Extended Bose–Hubbard model on the square tube at filling 1

Each site of the infinite square tube (four legs, joined by a ring of rungs at every step) holds any number of bosons, n = b†b. A site has 2 leg bonds and 2 rung bonds.
H = −Σ_leg K_ij − ½ Σ_rung K_ij + 3 Σ_leg n_i n_j + (3/2) Σ_rung n_i n_j + Σ u_i, with K_ij = b_i†b_j + h.c. and u = 8n(n − 1).
Bound e, the lowest energy per site at mean density ⟨n⟩ = 1.

Bounds and percentage ranges are rounded outwards (lower ends down, upper ends up). Gaps and other percentages come from the printed numbers.

Anderson's bound writes H as a sum of overlapping cluster Hamiltonians h, each at least its lowest level. A chemical potential handles the density: replacing u by v = u − 9n shifts e by −9. Each h conserves N = Σ n, so small N can be diagonalized (levels at or near the minimum are rounded down, to certified floors). For the tail of large N, h is bounded by a sum of one-site floors, since ±K_ij ≤ n_i + n_j, and n_i n_j ≥ 0.
A leg bond has h = −K₁₂ + 3n₁n₂ + (1/3)(v₁ + v₂). On |1, 1⟩, |2, 0⟩ (symmetrized) it is [−3, −2; −2, −2/3]. For N = 0…4 the lowest levels are 0, −4, −4.1488, −0.09, 8.061. For whole n the floor is (8/3)n² − (20/3)n ≥ 8n − 20 on each end, so h ≥ 8N − 40, which is at least 0 from N = 5 on.
A rung bond has 1/2 times the h of a leg bond.
So e ≥ 9 − 4.1488 − 2.0744 ≥ 2.776.

For the star of bonds around a site, let h be 0.75u − 9.6n at the centre, plus the mean of 0.2u − 3.95n − K + 3n n_centre over its 2 leg neighbours, plus the mean of 0.05u − 1.51n − 0.5K + 1.5n n_centre over its 2 rung neighbours. For N = 0…8 the lowest levels are 0, −9.679, −10.565, −11.035, −11.129, −11.138, −10.91, −10.572, −10.089, and none is below −9.509 from there to N = 22. For whole n the floor is 6n² − 17.1n ≥ 2n − 14.2 on the centre, 0.8n² − 3.275n ≥ 2n − 8.625 on each of 2 tips and 0.2n² − 1.205n ≥ 2n − 12.84 on each of 2 tips, so h ≥ 2N − 57.13, which is at least −11.13 from N = 23 on. The stars add up to H with u replaced by u − 15.06n, so e ≥ 15.06 − 11.138 ≥ 3.922.

Trial states bound e from above. The best Gutzwiller product of one-site states that was found has probabilities P(0), P(1), … ≈ 0.024, 0.952, 0.024, <0.001, … with |⟨b⟩| = 0.37. From its unrounded amplitudes, on-site energy 0.3881, neighbours' interaction 4.5 and hopping −0.406 give e ≤ 4.483. Products of clusters of 2 sites, holding 1/2 of the leg bonds, give 4.348. A pair gas starts from n = 1 everywhere, with energy 4.5. Exciting a bond to (|2, 0⟩ + |0, 2⟩)/√2 costs Δ = 13 and 29/2, with matrix element τ = 2 and 1 on leg and rung bonds. Let ψ be the square root of a distribution that excites disjoint bonds with weight y² each, y = 0.14 and 0.063. As ψ ≥ 0 and no off-diagonal element of H is positive, other hops can be dropped, and a bond that is excited with probability w adds at most w(Δ − 2τ/y). The monomer–dimer recursion gives w ≥ 0.018254 and 0.0036422. With 1 and 1 bonds per site that adds at most −0.34705, so e ≤ 4.153. Matrix-product states of bond dimension 2, 4, 8 and 12 give 4.401, 4.294, 4.192 and 4.139.

In the table, a cluster's bonds first have equal weights within a class, each with its share of its ends. Then each u, n, K_ij and n_i n_j gets its own weight. The chemical potential is optimized for every entry. Sectors up to the listed N are certified one by one, on symmetric states, which hold the lowest level by Perron–Frobenius. Gaps from the reweighted bounds to 4.139 are relative to T = 0.720, the size of the hopping energy in the matrix-product state.
clusters | sites | N ≤ | states in the largest sector | e ≥ (equal) | e ≥ (reweighted) | gap | seconds
bonds | 2, 2 | 24 | 13 | 2.776 | 2.776 | 189% | 0.2
4-rings | 4, 4 | 10 | 76 | 3.326 | 3.579 | 78% | 0.2
stars | 5 | 26 | 7840 | 3.819 | 3.922 | 30% | 12
two 4-rings on one bond | 6, 6, 6 | 23 | 49140 | 3.711 | 3.917 | 31% | 72
sections 2 sites long | 8 | 19 | 42757 | 3.691 | 3.691 | 62% | 6

Once averaged over the lattice's symmetries, a state has the same ⟨n⟩, ⟨u⟩ and ⟨K⟩ throughout each class, and reweighting exploits that. The optimum of the equally weighted stars has these uncertified averages:
part | averages | its best share of the class's u or K
α: 1 site of degree 4 | ⟨n⟩ = 1.00, ⟨u⟩ = 1.25 | 0.75
β: 2 sites of degree 1 | ⟨n⟩ = 1.00, ⟨u⟩ = 0.72 | 0.20
γ: 2 sites of degree 1 | ⟨n⟩ = 1.00, ⟨u⟩ = 0.33 | 0.05
2 leg bonds α–β | ⟨K⟩ = 1.05 | 1.00
2 rung bonds α–γ | ⟨K⟩ = 0.68 | 1.00
After reweighting, ⟨u⟩ = 0.91 on sites, ⟨K⟩ = 0.96 on leg bonds and ⟨K⟩ = 0.76 on rung bonds. Leaving the weights of n or of u unoptimized gives 3.872 or 3.819. With all weights free, also making equivalent sites agree on every P(n) up to n = 4 adds nothing visible. At the reweighted optimum (3.922) the 5-site cluster has N = 5, and P(n) ≈ 0.056, 0.888, 0.056, <0.001, … on a site of degree 4, against 0.026, 0.948, 0.026, <0.001, … in the matrix-product state. Thus 3.922 ≤ e ≤ 4.139, and the Gutzwiller bound is too high by 47% to 78% of T.

With the hopping scaled by s, using reweighted 4-rings:
s | e ≥ | Gutzwiller e ≤ | its largest |⟨b⟩|
1/4 | 4.440 | 4.500 | 0
1/2 | 4.262 | 4.500 | 0
3/4 | 3.970 | 4.500 | 0
5/4 | 3.108 | 4.275 | 0.63
3/2 | 2.576 | 3.921 | 0.73
2 | 1.394 | 2.981 | 0.83
As e is concave in s, the true hopping energy at s = 1 is at least (1.394 − 4.139)/1 = −2.745 and at most (4.139 − 4.44)/0.75 < −0.401.